Is there a gap in a qutrit chain with the moves 01 ↔ 10 and 11 ↔ 20?

Each site of an infinite chain has the states |0⟩, |1⟩, |2⟩, and H = Σhᵢ, where hᵢ acts on 2 consecutive sites as P₁ + P₂ + (1/2)P₃, with orthogonal projectors on
P₁: 2|01⟩ − 3|10⟩
P₂: |11⟩ − 3|20⟩
P₃: the span of |02⟩, |12⟩
Bound Δ, the infimum of the positive spectrum over all finite defects and domain walls between zero-energy states.

All bounds are rounded outwards (lower ones down, upper ones up). The percentage width comes from the printed bounds, as does the percentage after “at least”, which is rounded down.

The moves conserve the count N(1) + 2N(2). Up to period 3, the repeating patterns on which no term acts are 0 and 2.

Upper bounds. H maps a finite defect in such patterns only to other shapes and positions of it, and any positive level among these is at least Δ (z is the Bloch phase per step, tried at ±1). A search of hundreds of defects for low levels gave these examples:
- …000 211 222… and …000 220 222… form a closed class, which stays in place. On it 10H = [[11,−3], [−3,19]]. Here the lowest level is 1.
- …000 222… cannot move. On it H = 1/2.
- …000 1 000… only hops, in steps of 1. On it 13H = 13 − 6z − 6z⁻¹. At z = 1 this is 1/13.

On 3 sites, h₁+h₂ splits the strings on which it acts into connected classes:
001 010 100: [[4,−6,0], [−6,13,−6], [0,−6,9]]/13, eigenvalues 0, 7/13, 19/13
002 (and 5 more with this spectrum): 1/2
011 020 101 110 200: [[53,−39,−60,0,0], [−39,182,0,0,0], [−60,0,130,−60,0], [0,0,−60,103,−39], [0,0,0,−39,117]]/130, eigenvalues 0.0204, 0.470, 0.992, 1.42, …
012 102 (and 1 more with this spectrum): [[21,−12], [−12,31]]/26, eigenvalues 1/2, 3/2
111 120 201 210: [[26,−39,−39,0], [−39,182,0,0], [−39,0,157,−60], [0,0,−60,90]]/130, characteristic polynomial 2600x⁴ − 9100x³ + 9784x² − 3041x + 81, eigenvalues 0.0293, 0.474, 1.43, 1.56
211 220: [[1,−3], [−3,9]]/10, eigenvalues 0, 1

Lower bounds. Let εₘ be the least nonzero level of m consecutive terms with open ends. Terms more than 1 apart commute, so their products are ≥ 0, and ‖h‖ ≤ 1. Squaring the block and adding its translates, as Knabe did, then gives Δ ≥ (mεₘ − 1)/(m − 1), which no length below makes positive. More flexibly, a semidefinite program makes Σᵢⱼhᵢhⱼ/(m − |i − j|) − γΣhᵢ/m + Y⊗1 − 1⊗Y ≥ 0 on the block, where Y acts on the excited states of m − 1 terms, within each class of strings that they connect. Over all translates Y cancels and only distant products are missing, so H² ≥ γH and Δ ≥ γ.
m | largest matrix | εₘ ≥ | in the class of | unknowns in Y | γ | seconds
2 | 5 | 0.0204 | 011 | 4 | fails (≈ −0.25) | 0.02
3 | 12 | 0.0206 | 0011 | 41 | 0.0769230 | 0.07
4 | 30 | 0.0197 | 00011 | – | not run | 0.02
5 | 76 | 0.0191 | 000011 | – | not run | 0.06
6 | 196 | 0.0188 | 0000011 | – | not run | 0.1

What mattered at m = 3. Each version of that inequality is limited by a worst block state (uncertified), whose products at distance 0, 1, … add up to about the best γ, in units of its energy. With Y = 0 it has 12, 57, 31% of its energy on successive terms, whereas Y forces equal shares.
version | % of its energy in the leading parts of h | products by distance | γ
Y = 0 | P₃: 58, P₂: 38, P₁: 4 | 0.712, −1.028, 0.0001 | none
no products beyond distance 1 | P₃: 39, P₁: 34, P₂: 27 | 0.804, −0.808 | none
full | P₁: 100 | 1.0000, −0.9231, ≈0 | 0.0769230

So 0.0769230 ≤ Δ ≤ 1/13, a width of under 0.001% of the upper bound. The level ε₆ ≤ 0.0189, with <1, 1, 3, 13, 57, 26% of its energy on successive terms, lies at least 75% below Δ: the ends put it inside the bulk gap.